Two fermions and an impurity in a one-dimensional trap

Two identical fermions A of mass 3 and an atom B of mass 2 move on a continuous line, each in a harmonic trap with ħ = ω = 1. Pairs repel by gδ(x − x′), with g(AB) = 1. E is the lowest level of odd parity of the internal motion, without the centre of mass's ½.

Bounds are rounded outwards (lower ones down, upper ones up). Gaps come from the printed numbers.

In mass-scaled coordinates this is a plane oscillator, where a pair of reduced mass μ makes a δ line of strength γ = g√μ: 1√(6/5) = 1.0954 for AB. Each ordering fills a wedge of angle φ, with cos²φ = (3/2) × (6/5)/3² = 1/5 (63.435°) for AAB and cos²φ = (6/5) × (6/5)/2² = 9/25 (53.130°) for ABA. Free levels are 2, 4, 4, 6, 6, 6, 8, 8, …, and hard cores on all three pairs give 1 + 180°/63.435° in AAB, so 2 ≤ E ≤ 3.838.

In the free state with (0, 1) quanta along and across AA, √π V = 2 × 1.0954 × 4/5 ≈ 1.753, so first order estimates 2 + 1.753/√π = 2.989.

Weinstein weakens each line by letting it act on only n Hermite modes. With G their free resolvent, each negative eigenvalue of 1/γ + G(ε) is a level lifted above ε. Take ε = 2.72 and the mode x exp(−x²/2), which leaves 1.22 for the motion across. On one line G = Γ(−0.36)/2Γ(0.14) = −0.2916. Between lines whose directions differ by θ, √π G = Σⱼ C(2j, j) 4⁻ʲ cos²ʲ⁻¹θ (cos²θ − 2j sin²θ)/(2j + 2 − ε):
AB and the other AB, θ = 180° − 53.130°: −√(9/25) × [−1/0.72 − (23/50)/1.28 − (297/1000)/3.28 − 0.141/5.28 − 0.0607/7.28 + …], so the whole series gives G = 0.6357.
On the normalized difference of the AB modes, 1/γ + G = 0.9129 − 0.2916 − 0.6357 ≈ −0.014. Of one free level under 2.72, none can stay, so E ≥ 2.72. At 2.77, 0.072 lifts zero of one, too few.

Rayleigh–Ritz with polynomials in each wedge's polar coordinates gives upper bounds. Gaps are relative to the shift from 2, about 0.738.
n | trial functions | lower | upper | gap | time
1 | 4 | 2.72 | 2.85 | 18% | 30 ms
2 | 12 | 2.7368 | 2.7385 | 0.23% | 40 ms
4 | 40 | 2.73772 | 2.73786 | 0.019% | 40 ms
8 | 84 | 2.737835 | 2.737855 | 0.0027% | 60 ms
16 | 180 | 2.7378517 | 2.7378547 | 0.00041% | 0.10 s
32 | 288 | 2.73785418 | 2.73785469 | 6.9×10⁻⁵% | 0.19 s
So 2.73785418 ≤ E ≤ 2.73785469.

The same methods enclose the other low levels of this symmetry.
level | free | bounds (lower at n = 8) | all cores hard
second | 4 | [4.024107, 4.024108] | 1 + 180°/53.130° ≈ 4.388 in ABA
third | 4 | [4.656660, 4.656719] | 3 + 180°/63.435° ≈ 5.838 in AAB
fourth | 6 | [6.020124, 6.020126] | 3 + 180°/53.130° ≈ 6.388 in ABA
fifth | 6 | [6.217857, 6.217859] | 1 + 360°/63.435° ≈ 6.675 in AAB
sixth | 6 | [6.60242, 6.60255] | 5 + 180°/63.435° ≈ 7.838 in AAB

Scaling all couplings:
g(AB) | lower at n = 16 | upper
0.1 | 2.0959437 | 2.0959438
0.5 | 2.4258220 | 2.4258227
2 | 3.1358243 | 3.1358322
10 | 3.7281582 | 3.7281662